Adding strictly correlated electrons to 5 sites of a triangular lattice

A finite lattice model has any number of electrons, at most one per site. Along two unit vectors at 60°, the sites are A (0,0), B (1,1), C (3,0), D (4,0), E (3,1):

  A     C D
     B   E

The softened Coulomb pair energy 120/√(r² + 1) is rounded to w = 85, 60, 54, 42, 38, 32, 29 at squared distances r² = 1, 3, 4, 7, 9, 13, 16. For 0 ≤ x ≤ 0.4 the mean occupations are ρ = A x, B 0.85, C 0.95, D 0.3 + x, E 0.6 + x. A plan is a mixture of configurations (lists of occupied sites) with these means, and V(x) is the least mean repulsion of any plan.

The pair energies are
   B  C  D  E
A 60 38 29 32
B    60 42 54
C       85 85
D          85

Lower bounds. For a potential u on the sites, let c be the least of repulsion minus summed u over the 32 configurations. Averaging over a plan gives V(x) ≥ c + Σ u_i ρ_i(x), a line of slope u_A + u_D + u_E. Each u below is optimal at the stated x, and a configuration that attains c is in brackets.
1. At x = 0, u = (70, 114, 145, 127, 139) has c = 155 − 354 = −199 (ACE) and Σuρ = 356.15 + 336x, so V ≥ 157.15 + 336x.
2. At x = 0.4, u = (130, 187, 239, 212, 227) has c = 314 − 768 = −454 (ABCD) and Σuρ = 585.8 + 569x, so V ≥ 131.8 + 569x.
3. Lines 1 and 2 cross at x ≈ 0.11, where u = (99, 143, 217, 199, 211) has c = 354 − 726 = −372 (ACDE) and Σuρ = 514 + 509x, so V ≥ 142 + 509x.
4. Lines 1 and 3 cross at x ≈ 0.09, where u = (70, 114, 188, 170, 182) has c = 155 − 440 = −285 (ACE) and Σuρ = 435.7 + 422x, so V ≥ 150.7 + 422x.
5. Lines 2 and 3 cross at x = 0.17, where u = (121, 178, 230, 212, 224) has c = 302 − 735 = −433 (ABDE) and Σuρ = 567.8 + 557x, so V ≥ 134.8 + 557x.
6. Lines 2 and 5 cross at x = 0.25, where u = (127, 184, 236, 212, 224) has c = 314 − 759 = −445 (ABCD) and Σuρ = 578.6 + 563x, so V ≥ 133.6 + 563x.

Upper bounds. At both ends, and wherever the highest line changes, a plan attains it:
x = 0: 0.4 BCE + 0.25 BCD + 0.15 BC + 0.15 CE + 0.05 BDE costs 0.4·199 + 0.25·187 + 0.15·60 + 0.15·85 + 0.05·181 = 157.15.
Lines 1 and 4, x = 6.45/86 = 0.075: 0.475 BCE + 0.325 BCD + 0.075 ACE + 0.075 CE + 0.05 BDE costs 0.475·199 + 0.325·187 + 0.075·155 + 0.075·85 + 0.05·181 = 182.35.
Lines 4 and 3, x = 8.7/87 = 0.1: 0.5 BCE + 0.3 BCD + 0.1 ACE + 0.05 BDE + 0.05 CDE costs 0.5·199 + 0.3·187 + 0.1·155 + 0.05·181 + 0.05·255 = 192.9.
Lines 3 and 5, x = 7.2/48 = 0.15: 0.55 BCE + 0.25 BCD + 0.15 ACDE + 0.05 BDE costs 0.55·199 + 0.25·187 + 0.15·354 + 0.05·181 = 218.35.
Lines 5 and 6, x = 1.2/6 = 0.2: 0.5 BCE + 0.2 BCD + 0.15 ACDE + 0.1 BCDE + 0.05 ABDE costs 0.5·199 + 0.2·187 + 0.15·354 + 0.1·411 + 0.05·302 = 246.2.
Lines 6 and 2, x = 1.8/6 = 0.3: 0.4 BCE + 0.3 BCDE + 0.15 ACDE + 0.1 ABCD + 0.05 ABDE costs 0.4·199 + 0.3·411 + 0.15·354 + 0.1·314 + 0.05·302 = 302.5.
x = 0.4: 0.5 BCDE + 0.2 ABCE + 0.15 ACDE + 0.1 BCE + 0.05 ABDE costs 0.5·411 + 0.2·329 + 0.15·354 + 0.1·199 + 0.05·302 = 359.4.
Mixing neighbouring plans attains it in between, so V is exact throughout. Its greatest sag below its end-to-end chord is 14.81, and relative to that the largest gap was 25% with 2 lines, 7.3% with 3, 6.5% with 4 and 2.0% with 5.

At a kink two potentials are optimal, so their difference stops a combination of counts n from fluctuating:
x | slope | in every optimal plan
0.075 | 336 → 422 | n(CDE) = 2
0.1 | 422 → 509 | n(ABCDE) = 3
0.15 | 509 → 557 | 35n(B) + 22n(A) + 13n(CDE) = 61, and also n(AB) = 1
0.2 | 557 → 563 | n(ABC) = 2
0.3 | 563 → 569 | n(ABCE) = 3
For any bias b between 422 and 509, V(x) − bx is least at x = 0.1. Of the slope's overall rise of 233, the kink where the total number is sharp carries 87 at x = 0.1 (three electrons).